Enclosing the natural occupation numbers of HOAu

HOAu lies in the yz plane, with z pointing from O to Au and H on the +y side. It has O–H = 0.97 Å, O–Au = 1.97 Å and ∠HOAu = 104°. Ĥ is the Coulomb Hamiltonian of 6 electrons (22 more are frozen) in 9 orbitals: 9a′² 4a″² 10a′² of Hartree–Fock (RHF) in def2-TZVP (whose core potential replaces a further 60 electrons, not counted in the labels), and the span of their 6 most occupied MP2 natural virtuals. Its rounded integrals define a finite-basis problem, not the continuum one. Energies are in mEh, with totals counted from E(RHF) = −210.222 Eh. The Fock levels are 9a′ −465, 4a″ −409, 10a′ −378, 11a′ 308, 12a′ 641, 5a″ 688, 13a′ 1230, 6a″ 1297 and 14a′ 1303. Percentages are uncertified weights of vectors in excitations i → a of the RHF determinant (only the largest are listed).

ψ is the lowest of 1292 ¹A′ states (in Cs), and n₁ ≥ … ≥ n₉ are the eigenvalues of its spin-summed one-electron density matrix. Given sharp floors L under its energy and β under the next level, bound them from the energies E and occupations of trial states φ: configuration interaction truncated by excitation rank. Bounds are rounded outwards. Widths are taken from the printed bounds; other table entries, intermediate steps and diagnostics use unrounded values.

As an exception, sums of occupations come from their rounded bounds. The margin (±) from Weyl's inequality is rounded up.

The second ¹A′ level (85% 10a′ → 11a′), rounded down, is β = 376. A verified Cholesky factorization of Ĥ − β plus a rank-one term proves that only ψ lies below it (this step needs the whole matrix, and is not timed below). A converged Temple bound gives L ≈ −41.7032. By Eckart, the angle between φ and ψ has sin²θ ≤ (E − L)/(β − L). Half of any orbital's occupation is a probability, sin²α, and no measurement separates two states by more than their angle, so α moves by at most θ. By min–max this holds for each n_k.

CISD lies 0.86628 above L, so θ ≤ arcsin √(0.86628/417.703) ≈ 0.04556. Its n₄ = 0.0202 has α = 0.1007, so ψ's lies between 2 sin²(0.1007 − θ) and 2 sin²(0.1007 + θ), in [0.006, 0.043]. Its n₃ = 1.9772 has α = 1.4638, so ψ's lies between 2 sin²(1.4638 − θ) and 2 sin²(1.4638 + θ), in [1.953, 1.993]. Weyl's inequality with the trace distance gives only n₄ = 0.0202 ± 0.0911, which does not even prove it positive. The last column divides by the uncertified true n₄ = 0.0218.
φ | dimension | ms to find φ | E − L | θ ≤ | true θ (uncertified) | n₃ of φ | of ψ | n₄ of φ | of ψ | width/n₄
RHF | 1 | <0.1 | 41.7 | 0.322 | 0.15 | 2 | [1.800, 2] | 0 | [0, 0.200] | 9.2
CISD | 102 | 1 | 0.866 | 0.0456 | 0.017 | 1.9772 | [1.953, 1.993] | 0.0202 | [0.006, 0.043] | 1.7
CISDT | 394 | 16 | 0.634 | 0.0390 | 0.014 | 1.9767 | [1.957, 1.991] | 0.0207 | [0.007, 0.040] | 1.5
CISDTQ | 879 | 110 | 0.00737 | 0.00421 | 0.0013 | 1.9756 | [1.9736, 1.9774] | 0.0218 | [0.0200, 0.0236] | 0.17
CISDTQ5 | 1197 | 270 | 0.00123 | 0.00172 | 0.00048 | 1.9755 | [1.9747, 1.9763] | 0.0218 | [0.0211, 0.0226] | 0.069

With CISDTQ5's θ ≤ 0.00172:
occupation | φ's natural orbital | in φ | α | in ψ
n₁ | 98% 9a′ | 1.9917 | 1.5062 | [1.99120, 1.99210]
n₂ | 100% 4a″ | 1.9855 | 1.4855 | [1.9849, 1.9861]
n₃ | 98% 10a′ | 1.9755 | 1.4600 | [1.9747, 1.9763]
n₄ | 93% 11a′ | 0.0218 | 0.1047 | [0.0211, 0.0226]
n₅ | 81% 5a″ | 0.0132 | 0.0814 | [0.0126, 0.0138]
n₆ | 85% 12a′ | 0.0047 | 0.0485 | [0.00436, 0.00503]
n₇ | 87% 13a′ | 0.0030 | 0.0385 | [0.00271, 0.00325]
n₈ | 93% 14a′ | 0.0026 | 0.0363 | [0.00238, 0.00289]
n₉ | 81% 6a″ | 0.0020 | 0.0315 | [0.00177, 0.00221]

The weak occupations, from n₄ on, add up to [0.0449, 0.0498], while 6 less the others gives [0.0455, 0.0492]. Between 0.02 and 1.98, a common rule for choosing active orbitals, lie n₃ to n₄, and provably no others. Lowering L by 0.1 would widen n₄ to [0.015, 0.029], by 1 to [0.006, 0.047] and by 10 to [0, 0.131].

Varying ∠HOAu, with new orbitals, CISDTQ5 gives:
∠HOAu | E − L | β − L | θ ≤ | n₃ of φ | of ψ | n₄ of φ | of ψ
90° | 0.00122 | 414 | 0.00172 | 1.9753 (10a′) | [1.9745, 1.9761] | 0.0215 (11a′) | [0.0208, 0.0223]
104° | 0.00123 | 418 | 0.00172 | 1.9755 (10a′) | [1.9747, 1.9763] | 0.0218 (11a′) | [0.0211, 0.0226]
120° | 0.00146 | 412 | 0.00189 | 1.9756 (10a′) | [1.9748, 1.9765] | 0.0227 (11a′) | [0.0219, 0.0236]
140° | 0.00188 | 394 | 0.00219 | 1.9766 (10a′) | [1.9756, 1.9776] | 0.0218 (11a′) | [0.0209, 0.0228]
160° | 0.00231 | 404 | 0.00240 | 1.9778 (10a′) | [1.9767, 1.9788] | 0.0183 (12a′) | [0.0174, 0.0193]